A Landau-level droplet of nine spin-polarized fermions at L = 73 with Gaussian repulsion: bounds from smaller clusters

Nine spin-polarized fermions in the plane are restricted to one Landau level, with orbitals of angular momentum 0, 1, 2, … and total angular momentum L = 73, which leaves 8,824 states. A pair of relative angular momentum m (odd) has the energy V_m = (9/10)^m, as for a Gaussian potential in the lowest level. Bound the least interaction energy E.

Bounds are rounded outwards (lower ones down, upper ones up), the certificate's constant down, and the first term of each S(x) up. Gaps come from the printed numbers.

The energy is Σ V_m n_m, where n_m ≥ 0 is the mean number of pairs with that m, so conditions on the n_m bound it from below. The m of the 36 pairs sum to 9/2 times the part of L that isn't in the centre of mass, so Σ m n_m ≤ 9·73/2 = 328.5, a mean m ≤ 73/8. The optimum, on the convex hull of V_m, is n₉ = 33.75 and n₁₁ = 2.25, with V₉ ≈ 0.3874 and V₁₁ ≈ 0.3138, so E ≥ 33.75·0.3874 + 2.25·0.3138 → 13.78.

The guiding-centre structure factor at wave number √x is a mean square. Averaged over directions, that says S(x) = 4.5 exp(x/2) + Σ n_m L_m(x) ≥ 0, with Laguerre's L_m. With the first term rounded up, that optimum has S(0.4) ≈ 5.5 + 33.75·(−0.492) + 2.25·(−0.445) ≈ −12.1. Imposing it at 19 points up to x = 5 gives 16.18, at n₁ ≈ 7.87, n₅ ≈ 2.77, n₇ ≈ 3.41, n₉ ≈ 5.49, n₁₃ ≈ 6.68 and n₁₅ ≈ 9.77 (rounded afterwards). The rounded certificate is V_m ≥ 0.7592 − 0.0297 m + 0.252 L_m(0.3) + 0.00477 L_m(2) + 0.000443 L_m(4) + 0.0000847 L_m(5) for m = 1, 3, …, 73, so E ≥ 36·0.7592 − 0.0297·328.5 − 0.252·5.23 − 0.00477·12.24 − 0.000443·33.26 − 0.0000847·54.83 ≥ 16.17. The unrounded certificate, which isn't printed, proves the stronger 16.18.

Clusters give another bound. Let e_k(M) be the least energy of k particles with angular momentum M. Any k of the nine have the same energy per pair as the whole, and a mean internal M ≤ 73(k − 1)/8, so the lower convex hull of e_k over all M ≤ 73 bounds that energy. Only M near the mean are listed, but the hull also takes in the others, bounded by diagonalization or by the hull for k − 1.
k = 3, mean M ≤ 73/4: for M = 14 to 23, e₃ ≥ 1.5152, 1.3897, 1.3897, 1.3093, 1.1914, 1.1914, 1.1313, 1.0214, 1.0214, 0.9774. The hull rests on M = 18 and 21, so E ≥ (36/3)·[(11/12)·1.1914 + (1/12)·1.0214] ≥ 14.12.
k = 4, mean M ≤ 219/8: for M = 23 to 32, e₄ ≥ 2.9278, 2.8208, 2.7197, 2.5977, 2.5977, 2.5064, 2.4156, 2.3004, 2.3004, 2.2299. The hull rests on M = 26 and 30, so E ≥ (36/6)·[(21/32)·2.5977 + (11/32)·2.3004] ≥ 14.97.

From above, the best single configuration, in the orbitals 4, 5, 6, 7, 8, 9, 10, 11, 13, has n₁, n₃, …, n₁₅ ≈ 6.16, 3.86, 3.44, 3.34, 3.66, 3.78, 3.67, 3.15 and, from all its unrounded n_m, E ≤ 16.88. Diagonalization gives 4.91, 4.34, 4.43, 4.00, 3.65, 3.40, 3.06, 2.58 and E ≤ 16.63.
bound | largest matrix | E ≥ | gap/16.63 | time
pairs | 1 | 13.78 | 17% | –
pairs and S(x) | 1 | 16.18 | 2.7% | 40 ms
k = 3 | 44 | 14.12 | 15% | 20 ms
k = 4 | 511 | 14.97 | 10% | 0.3 s

For L = 70 to 75, the best of these methods, rerun at each L, put E in [16.59, 17.02], [16.45, 16.89], [16.32, 16.67], [16.18, 16.63], [16.05, 16.48], [15.92, 16.31].